The low levels of an electron and 5 charges in a centred square

Centre 1 (charge 8) is at (0,0,0); centres 2–5 (charge −0.5) are at height z = 0, 2.5 from the z axis, at azimuths 0°, 90°, 180° and 270°. They are held fixed. An electron in ℝ³, at distances r₁, …, r₅ from them, has H = −½Δ − 8/r₁ + 0.5/r₂ + 0.5/r₃ + 0.5/r₄ + 0.5/r₅ in atomic units. Which levels lie below −2, and in what order?

Bounds are rounded outwards (lower ones down, upper ones up). Gaps come from the printed bounds.

The point group D₄h makes the sites within {2–5} equivalent. Its 10 symmetry sectors are named here by a function that belongs to each, about the centroid, (s) being the invariant one and φ the azimuth; (x,y) and (xz) are 2-fold. The second level of (s) is called 2(s). One s orbital on each of the 5 sites spans 2×(s), (x,y) and (x²−y²), and the 15 p orbitals span (s), 3×(x,y), 2×(z), (xy), (xz), (x²−y²), (z(x²−y²)) and (sin 4φ).

Charge 8 alone has shells at −32, −8 and −32/9, and the others add 0.800 at its site. First-order perturbation theory within each shell is uncertified, and its states, described in brackets, needn't resemble the true ones. Matched to each sector's levels by rank, it puts 1(s) (1s) near −31.20, 1(z) (2p) near −7.212, 2(s) (2s) near −7.200, 1(x,y) (2p) near −7.194, 3(s) (mostly 3d) near −2.832, 2(z) (3p) near −2.827, 1(xz) (3d) near −2.782, 1(xy) (3d) near −2.743, 2(x,y) (3p) near −2.727, 4(s) (mostly 3s) near −2.711 and 1(x²−y²) (3d) near −2.698.

By Birman–Schwinger, the levels below −(2)²/2 are as many as the eigenvalues above 2 of Σ ZᵢPᵢₙ/n, where Zᵢ is site i's charge and Pᵢₙ projects on its shell n of Sturmians (hydrogen orbitals with exponent 2) in the inner product of −½Δ + 2. Past shell N, 0 ≤ 1/n ≤ 1/(N+1). The count is largest with 1/(N+1) for the charge 8 and 0 for the negative ones, and smallest the other way round. The larger count is finite once 8/(N+1) < 2, from N = 4 on. Interval arithmetic gives these numbers of levels in each sector, and of states in all:
N | (s) | (x,y) | (z) | (xy) | (xz) | (x²−y²) | others | states | time
2 | ≥2 | ≥1 | ≥1 | ≥0 | ≥0 | ≥0 | ≥0 | ≥5 | 9 ms
3 | ≥4 | ≥2 | ≥2 | ≥1 | ≥1 | ≥1 | ≥0 | ≥14 | 10 ms
4 | 4 | 2 | 2 | 1 | 1 | 1 | 0 | 14 | 30 ms
So exactly 14 states, not counting spin, lie below −2.

Moving the exponent from 2 until a count changes encloses each level E.
level | N=4 (0.1 s) | N=8 (0.3 s) | N=13 (2.5 s) | functions | last gap/(−E)
1(s) | [−32.1, −28.8] | [−32.0, −30.2] | [−31.73, −30.81] | 336 | 3%
2(s) | [−7.93, −6.43] | [−7.35, −6.87] | [−7.33, −7.03] | 336 | 4%
3(s) | [−3.48, −2.52] | [−3.00, −2.75] | [−2.871, −2.800] | 336 | 3%
4(s) | [−3.15, −2.32] | [−2.85, −2.57] | [−2.76, −2.64] | 336 | 5%
1(x,y) | [−7.97, −6.46] | [−7.62, −7.00] | [−7.33, −7.14] | 567 | 3%
2(x,y) | [−3.18, −2.33] | [−2.90, −2.58] | [−2.84, −2.67] | 567 | 6%
1(z) | [−8.00, −6.47] | [−7.64, −7.02] | [−7.35, −7.16] | 271 | 3%
2(z) | [−3.30, −2.45] | [−2.99, −2.69] | [−2.93, −2.78] | 271 | 5%
1(xy) | [−3.30, −2.43] | [−2.95, −2.69] | [−2.784, −2.733] | 259 | 2%
1(xz) | [−3.40, −2.49] | [−2.98, −2.73] | [−2.822, −2.774] | 455 | 2%
1(x²−y²) | [−3.33, −2.37] | [−2.92, −2.64] | [−2.745, −2.690] | 308 | 2%
Of 47 pairs of levels in different sectors, these columns order 24, 24 and 30. N = 13 proves 1(s) < (1(z), 2(s), 1(x,y), not fully ordered) < (2(z), 3(s), 2(x,y), 1(xz), 1(xy), 4(s), 1(x²−y²), not fully ordered).

The counts are also what Lehmann's method needs. If (H−λ)(H+2) is negative on the span of m independent trial functions of a sector, the top m of its counted levels lie above λ. With Ritz's upper bounds, even-tempered s, p, d and f Gaussians of that symmetry give
1(s) in [−31.2014, −31.1999], 2(s) in [−7.2016, −7.1999], 3(s) in [−2.8385, −2.8339] and 4(s) in [−2.7225, −2.7166] (118 functions, 5.0 s);
1(x,y) in [−7.19463, −7.19396] and 2(x,y) in [−2.7366, −2.7334] (130 functions, 11 s);
1(z) in [−7.21269, −7.21192] and 2(z) in [−2.8355, −2.8299] (51 functions, 2.7 s);
1(xy) in [−2.7485, −2.7439] (41 functions, 2.4 s);
1(xz) in [−2.7883, −2.7834] (54 functions, 5.9 s);
1(x²−y²) in [−2.7065, −2.7016] (84 functions, 4.3 s).
Taking the better of each pair of bounds, 1(s) < 1(z) < 2(s) < 1(x,y) < (3(s), 2(z), overlapping) < 1(xz) < 1(xy) < 2(x,y) < 4(s) < 1(x²−y²).

The first excitation, to 1(z), costs between 23.9 and 24.0. Among the pairs of levels in different sectors that the first-order estimate orders, these bounds confirm 46 and reverse none.

With all lengths times 1.5, N = 13 gives 1(s) in [−32.0, −30.8], 1(z) in [−7.72, −7.36], 2(s) in [−7.56, −7.26], 1(x,y) in [−7.71, −7.35], 3(s) in [−3.13, −3.00], 2(z) in [−3.15, −2.96], 1(xz) in [−3.13, −3.00], 1(xy) in [−3.11, −2.98], 2(x,y) in [−3.12, −2.92], 4(s) in [−3.07, −2.91] and 1(x²−y²) in [−3.11, −2.98]. These enclosures don't show that any pair changes order.